The kinetic energy of NO⁺ from density matrices under an energy cap

NO⁺ has a bond of 1.06 Å, with z pointing from N to O. Ĥ is the Coulomb Hamiltonian of 10 electrons (4 more are frozen) in 8 orbitals: 3σ² 4σ² 1π⁴ 5σ² of Hartree–Fock (RHF) in cc-pVTZ, and the 3 virtual combinations closest to the STO-3G space. Its rounded integrals define a finite-basis problem, not the continuum one. Energies are in mEh, with totals counted from E(RHF) = −128.966 Eh. The Fock levels are 3σ −2157 (58% on O), 4σ −1349 (74% on O), 1π −1152 (63% on O), 5σ −1140 (77% on N), 2π −232 (63% on N) and 6σ 595 (56% on N). Percentages are uncertified weights of orbitals on atoms and, below, of vectors in excitations i → a of the RHF determinant (only the largest are listed).

ψ is the lowest of 328 ¹A₁ states (in C₂v), and A is the kinetic energy, ½Σp² over the 10 active electrons (in Eh). Operators are projected on these states. Enclose ⟨A⟩ in ψ by semidefinite programs over the 352 elements of the one- and two-electron density matrices, given the electron number N, the spin S and an upper bound U on the energy. Bounds are rounded outwards. Widths are taken from the printed bounds; other table entries, intermediate steps and diagnostics use unrounded values.

The one-electron matrix of A has the rounded eigenvalues 1.95 (×2), 2.3, 2.9, 3 (×2), 3.05, 5.52. Filling the unrounded ones from either end with 5 pairs gives A₋ = 24.1 ≤ A ≤ A₊ = 35. Shell by shell, RHF gives 2×3.080 (3σ) + 2×3.064 (4σ) + 4×2.200 (1π) + 2×2.446 (5σ) ≈ 25.98. Every state has ⟨O†O⟩ ≥ 0 for O ~ aa (D), a†a† (Q) and a†a (G), and ⟨O†O + OO†⟩ ≥ 0 for aaa (T1) and a†aa (T2). For O ~ a†a that keep its spin and spatial symmetry, the eigenstate ψ also obeys 8 Brillouin equations ⟨[Ĥ, O]⟩ = 0 (B) and, being the lowest, stability, ⟨[O†, [Ĥ, O]]⟩ ≥ 0 (St). So ⟨A⟩ lies between the extremes of A over all density matrices that pass these tests and have ⟨Ĥ⟩ ≤ U; no gap is needed. With U = −155.19, from full CI, verified dual solutions give these intervals, whose widths are in units of 0.107, the distance from RHF's 25.979 to the uncertified true 26.086:
conditions | largest block | seconds | energy ≥ | ⟨A⟩ | width
D and occupations ≤ 2 | 16 | 0.49 | −6776 | [24.1, 34.9] | 100
DQ | 16 | 0.55 | −872 | [25.0, 30.4] | 50
DQG | 24 | 1.3 | −169 | [25.85, 26.39] | 5.0
DQG + B | 24 | 1.5 | −169 | [26.02, 26.23] | 2.0
DQG + T1 + T2 | 160 | 30 | −156.3 | [26.01, 26.17] | 1.5
DQG + T1 + T2 + B | 160 | 28 | −156.3 | [26.064, 26.116] | 0.49

B removes 61% of the DQG width. It cannot raise the energy bound, since the relaxed set is closed under orbital rotations. T1 and T2 take the distance from that bound to U from 13.81 to 1.11, for which a square-root law predicts a width of 0.54×√(1.11/13.81) ≈ 0.15; it is 0.16. Keeping occupations between 0 and 2, DQG + B gives [26.01, 26.25] without D, [25.96, 26.49] without Q and [25.8, 30.0] without G.

On states of this N and S, with the squares O†O sorted by O's spin, the DQG certificates read, with rounded multipliers, A − 25.85 ⪰ 0.00917(U − Ĥ) + squares, whose mean in ψ includes 66% from singlet G, 14% from triplet G and 8.8% from triplet Q; and 26.39 − A ⪰ 0.0111(U − Ĥ) + squares, whose mean in ψ includes 52% from singlet G, 21% from triplet G and 19% from singlet Q. DQG's extreme one-electron density matrices (uncertified) differ most in:
element | of A | at the minimum | in ψ | at the maximum
4σ–6σ | 0.47 | −0.063 | 0.011 | 0.090
1π–2π | 0.45 | −0.074 | −0.026 | 0.018
3σ–6σ | 0.67 | −0.036 | 0.008 | 0.050
5σ–6σ | 0.34 | −0.002 | 0.025 | 0.054
The minimum has |⟨[Ĥ, O]⟩| = 280 for the rotation of 3σ into 6σ, and a violated doublet T2 condition, led by a†(1π) a(1π) a(2π). The maximum has |⟨[Ĥ, O]⟩| = 250 for the rotation of 3σ into 6σ, and a violated doublet T2 condition, led by a†(1π) a(1π) a(2π).

Looser caps give these intervals, beside the extremes over genuine states under the same cap:
cap U | all ¹A₁ states (uncertified) | DQG | DQG + B | DQG + B + St
none | – | [24.1, 35.0] | [25.0, 34.5] | [25.3, 32.7]
0 (RHF) | [25.3, 27.1] | [25.3, 27.3] | [25.90, 26.74] | [25.90, 26.74]
−142.9 (CISD) | [25.84, 26.35] | [25.76, 26.50] | [25.99, 26.29] | [25.99, 26.29]
−155.19 (full CI) | [26.079, 26.093] | [25.85, 26.39] | [26.02, 26.23] | [26.02, 26.23]

Under the RHF and CISD caps, DQG + B gives a narrower interval than perfect knowledge of which density matrices belong to states would. With no cap, B and St leave 68% of DQG's interval, and B alone 87%. The RHF value, 25.9788, is first excluded by DQG + B, and DQG + T1 + T2 + B proves that correlation in this space raises ⟨A⟩ by 0.085 to 0.138 Eh.